C–H stretches of nitrosoethane with 2 quanta

In nitrosoethane (SMILES CCN=O), with the dihedral O–N–C–C near 125°, take 3 C–H bonds that share their C atom, namely those of the CH₃ group, and no other motion. With Δrᵢ a bond's extension and Morse parameters a = 1.93 Å⁻¹, let xᵢ = aᵢΔrᵢ ∈ ℝ, pᵢ = −i∂/∂xᵢ and yᵢ = 1 − exp(−xᵢ). Masses, angles and B3LYP/def2-SVP force constants, rounded, give in cm⁻¹

H = 67.5(p₁² + p₂² + p₃²) − 3.31p₁p₂ − 3.25(p₁p₃ + p₂p₃) + 36100y₁² + 36000y₂² + 35800y₃² + 270y₁y₂ + 310y₁y₃ + 300y₂y₃.

With eigenvalues E₀ ≤ E₁ ≤ … counted by multiplicity, enclose the cluster E₄ to E₉, in which the bonds share 2 quanta. All claims are about this model, not about experiment.

Bounds, including derived ones and the highest Ritz value, are rounded outwards (lower ones down, upper ones up), and the fraction paid for each cross term is rounded up. Percentages come from the printed numbers.

Uncoupled, the Morse levels are 3122.019(v + ½) − 67.5(v + ½)² for bond 1, 3117.691(v + ½) − 67.5(v + ½)² for bond 2 and 3109.019(v + ½) − 67.5(v + ½)² for bond 3. In products of those states the cluster's diagonal energies are 10464.3 for |200⟩; 10595.4 for |110⟩; 10586.9 for |101⟩; 10455.6 for |020⟩; 10582.5 for |011⟩; 10438.3 for |002⟩. Moving one quantum gives elements such as ⟨200|H|110⟩ = −41.4, ⟨200|H|101⟩ = −39.3, ⟨110|H|101⟩ = −29.0, ⟨110|H|011⟩ = −28.8 and ⟨101|H|011⟩ = −30.3; for harmonic bonds 1 and 2 with a single quantum it would be −1.655·23.11 + 135/23.11 = −32.4, where 23.11 is the geometric mean of √(36100/67.5) and √(36000/67.5). The eigenvalues of this block are the usual local-mode estimate, and are not bounds.

To count levels, pay for each cross term out of its two squares (2|ab| ≤ a² + b²). That leaves 0.95 of the pᵢ² terms and (0.991, 0.991, 0.99) of the yᵢ² terms, so H is at least a sum of Morse oscillators with levels 3029.243(v + ½) − 64.125(v + ½)² for bond 1, 3025.044(v + ½) − 64.125(v + ½)² for bond 2 and 3015.107(v + ½) − 64.125(v + ½)² for bond 3. It gives E₄ ≥ 10132, which is 264 too low. But it has just 10 states with at most 2 quanta, and the lowest of the others, |003⟩, proves E₁₀ ≥ 12762.4.

That is 2132 above the highest Ritz value in those 10 products, 10630.48, so Temple's inequality, with that Ritz vector's variance, gives E₉ ≥ 10625.93. For the other levels it would divide by spacings inside the cluster. Lehmann's method needs only the outer gap: if (H − λ)(H − 12762.4) is negative on a j-dimensional space, then E_(10−j) > λ. The table gives the distance between Lehmann's and Ritz's bounds before rounding, for three levels and for the widest in the cluster, which is also given relative to the cluster's spread of 233.

quanta in the basis | functions | E₀ | E₄ | E₉ | widest | widest/spread | time
≤ 2 | 10 | 0.061 | 8.2 | 4.5 | 8.2 | 3.5% | 50 ms
≤ 4 | 35 | 0.00051 | 1.2 | 0.57 | 1.2 | 0.52% | 70 ms
≤ 6 | 84 | 8.9×10⁻⁶ | 0.014 | 0.0095 | 0.014 | 0.0060% | 100 ms
≤ 8 | 165 | 5.1×10⁻⁷ | 0.00037 | 0.00024 | 0.00037 | 0.00016% | 400 ms

The best enclosures are 4623.23054 ≤ E₀ ≤ 4623.23055 and the following. The last column is the Ritz state's weight on products with all quanta in one bond, uncertified.

level | enclosure | block's eigenvalue | which is | weight
E₄ | [10395.5257, 10395.5262] | 10398.57 | too high | 0.73
E₅ | [10436.3338, 10436.3343] | 10438.67 | too high | 0.94
E₆ | [10450.1316, 10450.1320] | 10452.46 | too high | 0.94
E₇ | [10576.6373, 10576.6377] | 10578.45 | too high | 0.28
E₈ | [10622.8636, 10622.8640] | 10624.48 | too high | 0.06
E₉ | [10628.8206, 10628.8210] | 10630.46 | too high | 0.05

The same calculation encloses the lower clusters. The lowest 3 levels of a cluster span [94.065, 94.066] with 1 quantum and [54.605, 54.607] with 2. So for these C–H bonds the span provably shrinks from 1 to 2 quanta.

Gaps and ratios use the printed bounds unless stated. Intermediate decimals and uncertified values are each rounded from full precision.